Consistent marginals for a spin-(3/2, ½, ½, 1) Heisenberg strip with four sites, one triangle and one pendant spin per cell

Each cell n ∈ ℤ has spins aₙ, bₙ, cₙ and dₙ of lengths 3/2, ½, ½ and 1 (ħ = 1), and

H = Σₙ [aₙ·bₙ + aₙ·dₙ + dₙ·aₙ₊₁ + aₙ·aₙ₊₁ + bₙ·cₙ].

Bound the ground-state energy per cell, e, by requiring a cluster's density matrix to look translation invariant.

Gaps and percentages come from the printed, rounded numbers.

On the consecutive sites d₁, a₂, b₂, c₂, d₂, a₃ (written d₁…a₃), sharing each term equally among its copies gives

K = a₂·b₂ + a₂·d₂ + (1/2) (d₁·a₂ + d₂·a₃) + a₂·a₃ + b₂·c₂,

whose translates add up to H. The lowest sectors of K begin at −6.012 for total spin 1 (25 multiplets), −6.3201 for 2 (29) and −5.681 for 3 (23). So e ≥ −6.321 (bounds are verified and rounded outwards). Averaged over translations, the true state has the same reduced density matrix (marginal) on d₁a₂ and d₂a₃, and minimizing ⟨K⟩ under that condition raises the bound to −5.540. To see what matters, each row below requires one more operator to have the same mean on all its copies in the cluster. Each was picked for its gain and simplicity, from up to 13 tried at that step.

operator | copies' means in the previous optimal density matrix | e ≥ | part of the full gain so far
dₙ·aₙ₊₁ | −1.57, 1.50 | −5.887 | 56%
(dₙ·aₙ₊₁)² | 3.18, 1.00 | −5.540 | 100%

The multipliers of these conditions add terms that cancel between translates. Rounded, they give the certificate

K′ = a₂·b₂ + a₂·d₂ + 0.3 d₁·a₂ + 0.7 d₂·a₃ + a₂·a₃ + b₂·c₂ + 0.18 (d₁·a₂)² − 0.18 (d₂·a₃)².

The lowest sectors of K′ begin at −5.404 for total spin 0, −5.545 for 1 and −5.552 for 2. So e ≥ −5.552. The last row's −5.540 uses the multipliers before rounding, in a separate certificate.

Matrix-product states of bond dimension χ give e ≤ −4.476 (χ = 2), −4.760 (χ = 4), −4.912 (χ = 8), −4.951 (χ = 16) and −4.963 (χ = 32). The best product state found has −3.750, so the correlation energy is about 1.213. The table's three lower bounds impose no condition, equal means for the terms of H, and equal marginals. The gap from the third to −4.963 is given relative to the correlation energy.

best cluster tried of each length | states | no condition | terms of H | marginals | gap | time
a₁…a₂ | 192 | −5.975 | −5.975 | −5.975 | 83% | 0.5 s
d₁…a₃ | 576 | −6.321 | −5.887 | −5.540 | 48% | 0.3 s
c₁…a₃ | 1152 | −6.321 | −5.887 | −5.502 | 44% | 0.5 s
b₁…a₃ | 2304 | −6.447 | −5.887 | −5.437 | 39% | 0.8 s
d₁…d₃ | 6912 | −6.544 | −5.773 | −5.407 | 37% | 5 s

Hence −5.407 ≤ e ≤ −4.963. The lower bound comes from the marginals on d₁…d₃, by a separate certificate that is not printed. On d₁…d₃, operators outside H close 45% of the gap left at −5.773.

uncertified mean | optimum on 6 spins | on 9 | trial state
aₙ·bₙ | −0.897 | −0.768 | −0.855
aₙ·dₙ | −0.665 | −0.747 | −0.987
dₙ·aₙ₊₁ | −0.965 | −0.747 | −0.990
aₙ·aₙ₊₁ | −2.497 | −2.567 | −1.608
bₙ·cₙ | −0.516 | −0.577 | −0.524
(dₙ·aₙ₊₁)² | 2.555 | 2.424 | 2.091

The optimum has entropy 3.10 bits on d₁…a₃ but 3.24 on d₁a₂, a drop that no translation-invariant state can have. On d₁…d₃ the drop is 1.5 bits.